Random pinning in a harmonic comb: the zero-point energy

Atoms of mass 1 on the infinite comb (a backbone of A sites, each with one B site hanging from it) have one displacement x each. An A site (1/2 of all) has 2 backbone bonds and 1 tooth bond, and a B site has 1 tooth bond. A bond costs ½K(x_i − x_j)², with K = 2 (backbone) and 1 (tooth), and each site has a tether 4x². Independently, with probability 3/4, each tether is removed.
Bound the quantum ground-state energy per atom, e, with ħ = 1.

Bounds and ranges, including those in percent, are rounded outwards (lower ends down, upper ends up). Gaps and other percentages come from the printed bounds.

Let ξ = 1 or 0 be the factor on a tether's stiffness, so that ξ_k = ⟨ξᵏ⟩ = 1/4 for every k ≥ 1. With D the force-constant matrix in mass-weighted coordinates, e = ½ tr √D per atom. This is 1.644118 to 1.644119 if every ξ = 1, and 0.748307 to 0.748357 if every ξ = 0. It is jointly concave in the ξ's and, as a trace norm, jointly convex in their square roots. By Jensen's inequality, the uniform crystal with ξ = 1/4 gives e ≤ 1.073, and that with ξ = 1/16 = ⟨√ξ⟩² gives e ≥ 0.852. Raising one ξ lowers D^(−1/2), and with it the slope of e in any other, so e is also concave in the probability. Two pure domains thus give e ≥ 1/4 × 1.644118 + 3/4 × 0.748307 ≥ 0.972.

At most μ₀ = 1 mode per atom can have ω > 0. The moments μ_k = tr Dᵏ per atom are sums over closed walks on the atoms. Staying has the weight (5 + 8ξ)/m on A and (1 + 8ξ)/m on B, and stepping along a bond −K/m. Using one tether j times brings a factor ξ_j:
μ₁ = 3 + 8ξ₁ = 5
μ₂ = 18 + 48ξ₁ + 64ξ₂ = 46
μ₃ = 132 + 432ξ₁ + 576ξ₂ + 512ξ₃ = 512
μ₄ = 1040 + 4224ξ₁ + 6272ξ₂ + 640ξ₁² + 6144ξ₃ + 4096ξ₄ = 6264

Now 2e sums ω over the modes, and μ_k sums ω²ᵏ. By Hölder's inequality, e ≤ ½√(μ₀μ₁) ≤ 1.1181 and e ≥ ½√(μ₁³/μ₂) ≥ 0.8242. Polynomials that are nonnegative for ω ≥ 0 and have no odd power beyond ω, summed over the modes, do better:
(ω − 1.5)²(ω − 3.5)²(ω² + 10ω + 30.25) = ω⁶ − 34.25ω⁴ + 576.4375ω² − 1312.5ω + 833.765625 ≥ 0, so 2625e ≤ 833.765625μ₀ + 576.4375μ₁ − 34.25μ₂ + μ₃, or e ≤ 1.0105.
ω(ω − 3)⁴(ω³ + 12ω² + 52.2ω + 86.4) = ω⁸ − 37.8ω⁶ + 567ω⁴ − 5103ω² + 6998.4ω ≥ 0, so 13996.8e ≥ 5103μ₁ − 567μ₂ + 37.8μ₃ − μ₄, or e ≥ 0.8946.

Such polynomials with n double roots need the moments up to μ_2n, and the best roots are Gauss nodes. The moments are exact, from an expansion in the fluctuations of ξ with the listed number of terms.
n | μ_2n/μ_(2n−1) | terms | e ≥ | e ≤ | gap/upper bound | seconds from n − 1 to n
2 | 12.2 | 22 | 0.909 | 1.009 | 9.9% | 0.002
3 | 13.6 | 56 | 0.950 | 0.990 | 4.0% | 0.002
4 | 14.2 | 130 | 0.9654 | 0.9849 | 2.0% | 0.003
5 | 14.6 | 284 | 0.9747 | 0.9836 | 0.90% | 0.004
6 | 14.8 | 593 | 0.9783 | 0.9830 | 0.48% | 0.005
8 | 15.1 | 2391 | 0.98041 | 0.98247 | 0.21% | 0.01
10 | 15.4 | 9028 | 0.98128 | 0.98225 | 0.099% | 0.04
12 | 15.5 | 32640 | 0.98177 | 0.98220 | 0.044% | 0.2
14 | 15.7 | 114654 | 0.981935 | 0.982172 | 0.024% | 0.7
16 | 15.8 | 394925 | 0.982024 | 0.982157 | 0.014% | 3
In all, 0.982024 ≤ e ≤ 0.982157.

The random mixture lies 1.00% to 1.02% above two pure domains. At other probabilities, with n = 15:
probability | μ₁ | μ₂ | e ≥ | e ≤ | excess over domains
0.1 | 10.2 | 118.8 | 1.557680 | 1.557681 | 0.201% to 0.203%
0.25 | 9 | 102 | 1.427173 | 1.427175 | 0.492% to 0.494%
0.5 | 7 | 74 | 1.206948 | 1.206967 | 0.895% to 0.900%
0.9 | 3.8 | 29.2 | 0.84310 | 0.84380 | 0.61% to 0.71%